Spectral gap of a quantum graph with eleven vertices and 15 wires

The wires are AE, AH, BG, CD, CE, CF of length 1; AB, BJ, DK, FH, FI of length 2; AC, AD, EG, GH of length 4. The Hamiltonian is −d²/dx², with ψ continuous and outgoing slopes that add up to zero at each vertex, so λ₁ = 0. Bound the gap λ₂. How far does it rise when two vertices are merged?

Bounds are rounded outwards (lower ones down, upper ones up). Percentages and ratios come from the printed bounds.

Cutting BJ, DK or FI disconnects the graph, so rearrangement compares it only with an interval of the same length 32 (Nicaise): λ₂ ≥ π²/1024 ≥ 0.00963.

From above, take ψ linear on each wire, with A = 0, B = 7, C = −4, D = −6, E = −1, F = −4, G = 7, H = 0, I = −5, J = 10, K = −8.

wire | ℓ | ∫ψ′² | ∫ψ | ∫ψ²
AB | 2 | 49/2 | 7 | 98/3
AC | 4 | 4 | −8 | 64/3
AD | 4 | 9 | −12 | 48
AE | 1 | 1 | −1/2 | 1/3
AH | 1 | 0 | 0 | 0
BG | 1 | 0 | 7 | 49
BJ | 2 | 9/2 | 17 | 146
CD | 1 | 4 | −5 | 76/3
CE | 1 | 9 | −5/2 | 7
CF | 1 | 0 | −4 | 16
DK | 2 | 2 | −14 | 296/3
EG | 4 | 16 | 12 | 172/3
FH | 2 | 8 | −4 | 32/3
FI | 2 | 1/2 | −9 | 122/3
GH | 4 | 49/4 | 14 | 196/3
all | 32 | 379/4 | −2 | 1855/3

With its mean removed, λ₂ ≤ (379/4)/(1855/3 − (−2)²/32) = 2274/14837 ≤ 0.1533.

On all such functions, ∫ψ′² − 0.15∫ψ² has the diagonal (2.4, 1.75, 2.9, 1.4, 1.95, 1.75, 1.05, 1.4, 0.4, 0.4, 0.4) and the off-diagonals −1.025 for ℓ = 1, −0.55 for ℓ = 2 and −0.35 for ℓ = 4. Of its pivots 2.40, 1.62, 2.84, 0.935, 0.584, 0.423, −1.33, 4.95, 0.248, 0.136, 0.020, one is negative, so these functions' gap exceeds 0.15. The rest of a general ψ vanishes at the vertices, adds its energy without a cross term, and costs at least π²/16. By Cauchy–Schwarz, 1/λ₂ ≤ 1/0.15 + 16/π², so λ₂ ≥ 0.1206. Dividing the wires into equal elements, the same two arguments give:

length | nodes | lower | upper | width/upper | time
1 | 28 | 0.1399 | 0.1420 | 1.5% | 2 ms
1/2 | 60 | 0.14019 | 0.14070 | 0.36% | 3 ms
1/4 | 124 | 0.14026 | 0.14039 | 0.093% | 10 ms
1/8 | 252 | 0.140280 | 0.140312 | 0.023% | 50 ms

On a wire of length ℓ, a solution of energy k² is fixed by its end values, which allows an exact count. The number of levels below k² is Σ⌊kℓ/π⌋ plus the number of negative Gaussian pivots of the vertex matrix with diagonal Σ cot kℓ and off-diagonals −1/sin kℓ.

Here every kℓ is below π, so only the pivots count.

k | pivots, A to K | count
0.37454 | 6.31, 4.35, 7.53, 2.40, 1.31, 0.460, −14.4, 10.6, 0.642, 0.365, 0.00016 | 1
0.37455 | 6.31, 4.35, 7.53, 2.40, 1.31, 0.460, −14.4, 10.6, 0.642, 0.365, −4.3×10⁻⁵ | 2

The count alone gives 0.1402802 ≤ λ₂ ≤ 0.1402878, and its lower bound is 15 times the first one.

Merging is one constraint, so the new gap lies between λ₂ and λ₃. The same count gives λ₃ ≤ 0.2558, and is repeated for eight of the 55 pairs, starting where the trial ψ differs most.

merged | trial ψ at its vertices | new λ₂ ≥ | new λ₂ ≤ | change of midpoint
J with K | 10, −8 | 0.21226 | 0.21227 | +51%
B with D | 7, −6 | 0.24549 | 0.24550 | +75%
E with J | −1, 10 | 0.17399 | 0.17400 | +24%
H with K | 0, −8 | 0.15961 | 0.15962 | +14%
D with H | −6, 0 | 0.16457 | 0.16458 | +17%
C with K | −4, −8 | 0.14760 | 0.14761 | +5.2%
G with J | 7, 10 | 0.14266 | 0.14267 | +1.7%
D with I | −6, −5 | 0.14059 | 0.14060 | +0.22%

Among these, the largest rise is 75%, for B with D.